The order of the low levels of Li₂⁴⁺ beside a charge −1 (line, R = 1.25 bohr)

Two electrons move in the continuum around fixed point charges: Li(1), Li(2) and X lie on a line in that order, with spacing R, where R = 1.25. In atomic units Ĥ = h₁ + h₂ + 1/r₁₂, with h = −∇²/2 − 3/r_Li(1) − 3/r_Li(2) + 1/r_X. Energies omit the Coulomb energy among the centres, −3/1.25 + 9/1.25 − 3/2.5 = 3.6. The point group is C∞v, of whose rotations about the z axis only multiples of 45° are used to sort the states. Levels are numbered 1¹Σ⁺, 2¹Σ⁺, … in each sector. How much of their order can be proved?

Bounds are rounded outwards (lower ones down, upper ones up). Gaps come from the printed numbers.

The states of h below −0.58 are counted by the eigenvalues above 1 of its Birman–Schwinger kernel. Expanding that in 1950 Sturmians, with a bound on the rest, shows that eigenvalue number 32 is at most 0.974, so there are only 31: 11×σ + 6×π + 3×δ + φ. Gaussian orbitals |i⟩ approximate those, and 2×π + 3×σ more allow for correlation. Bounds on their residuals prove h ≥ Σ eᵢ|i⟩⟨i| − 0.58(1 − P), where P projects on all 38. These are the main ones used below, with their radius about the centre of |charge|, their mean inverse distance from each kind of centre (which shows where they sit) and their e:

orbital | √⟨r²⟩ | ⟨1/r_Li(1)⟩ | ⟨1/r_Li(2)⟩ | ⟨1/r_X⟩ | e
1σ | 0.857 | 2.24 | 1.55 | 0.52 | −6.836
2σ | 0.844 | 1.71 | 2.35 | 0.65 | −5.662
1π | 1.38 | 0.91 | 0.83 | 0.46 | −2.753
3σ | 2.00 | 0.85 | 0.57 | 0.37 | −2.235
4σ | 1.7 | 0.90 | 0.93 | 0.44 | −2.002
2π | 2.0 | 0.65 | 0.66 | 0.46 | −1.589
5σ | 2.1 | 0.65 | 0.73 | 0.67 | −1.533

Without repulsion a configuration has its bare energy, the sum of its e. A state with an electron outside P is only known to lie above −6.836 − 0.58 = −7.416, a ceiling on every bound from these orbitals. Bazley's projection restores part of the repulsion: by Cauchy–Schwarz, 1/r₁₂ is at least the operator that is (Q r₁₂ Q)⁻¹ on a set Q of configurations and 0 elsewhere, so that replacement lowers every level. Here Q holds all 1444 products, and the true Ĥ in the same space gives upper bounds (29 s). Each gap is relative to the level's distance below the one-electron ion at −6.833.

level | leading configuration (uncertified) | its bare energy | lower | upper | gap
1¹Σ⁺ | (1σ)² 93% | −6.836 − 6.836 = −13.672 | −12.440 | −12.378 | 1.1%
1³Σ⁺ | 1σ 2σ over 99% | −6.836 − 5.662 = −12.498 | −11.693 | −11.676 | 0.35%
2¹Σ⁺ | 1σ 2σ 93% | −6.836 − 5.662 = −12.498 | −10.923 | −10.754 | 4.3%
3¹Σ⁺ | (2σ)² 91% | −5.662 − 5.662 = −11.324 | −10.007 | −9.865 | 4.7%
1³Π | 1σ 1π 98% | −6.836 − 2.753 = −9.589 | −8.841 | −8.818 | 1.2%
1¹Π | 1σ 1π 95% | −6.836 − 2.753 = −9.589 | −8.750 | −8.701 | 2.6%
2³Σ⁺ | 1σ 3σ 97% | −6.836 − 2.235 = −9.071 | −8.485 | −8.473 | 0.73%
4¹Σ⁺ | 1σ 3σ 93% | −6.836 − 2.235 = −9.071 | −8.426 | −8.391 | 2.2%
3³Σ⁺ | 1σ 4σ 86% | −6.836 − 2.002 = −8.838 | −8.178 | −8.148 | 2.3%
5¹Σ⁺ | 1σ 4σ 73% | −6.836 − 2.002 = −8.838 | −8.134 | −8.082 | 4.2%
2¹Π | 1σ 2π 78% | −6.836 − 1.589 = −8.425 | −7.907 | −7.883 | 2.3%
2³Π | 1σ 2π 85% | −6.836 − 1.589 = −8.425 | −7.894 | −7.867 | 2.6%
4³Σ⁺ | 1σ 5σ 82% | −6.836 − 1.533 = −8.369 | −7.839 | −7.805 | 3.5%

The same calculation puts every other level at −7.799 or above, so exactly 5·1 + 2·2 + 4·3 + 2·6 = 33 states lie lower, counting each level's spin and spatial degeneracy. The proved order is 1¹Σ⁺ < 1³Σ⁺ < 2¹Σ⁺ < 3¹Σ⁺ < 1³Π < 1¹Π < 2³Σ⁺ < 4¹Σ⁺ < 3³Σ⁺ < 5¹Σ⁺ < {2¹Π, 2³Π} < 4³Σ⁺, with overlapping enclosures in braces.

Separate Temple–Lehmann bounds with correlated Gaussians narrow 1¹Σ⁺ to [−12.3828434, −12.3827938], 1³Σ⁺ to [−11.6776439, −11.6776212] and 1³Π to [−8.822274, −8.821753].

Where one configuration makes up at least half of both a triplet and a singlet of the same symmetry, the best of these enclosures test Hund's rule. The means are those of the pure configuration in each spin:

configuration | levels | ⟨r₁₂⟩ | ⟨1/r₁₂⟩ | singlet − triplet | lower level
1σ 2σ | 1³Σ⁺, 2¹Σ⁺ | 1.34, 0.752 | 0.828, 1.85 | [0.7546212, 0.9236439] | triplet
1σ 1π | 1³Π, 1¹Π | 1.46, 1.33 | 0.800, 0.968 | [0.071753, 0.121274] | triplet
1σ 3σ | 2³Σ⁺, 4¹Σ⁺ | 1.86, 1.83 | 0.626, 0.738 | [0.047, 0.094] | triplet
1σ 4σ | 3³Σ⁺, 5¹Σ⁺ | 1.59, 1.56 | 0.764, 0.900 | [0.014, 0.096] | triplet
1σ 2π | 2³Π, 2¹Π | 1.93, 1.92 | 0.621, 0.661 | [−0.040, 0.011] | undecided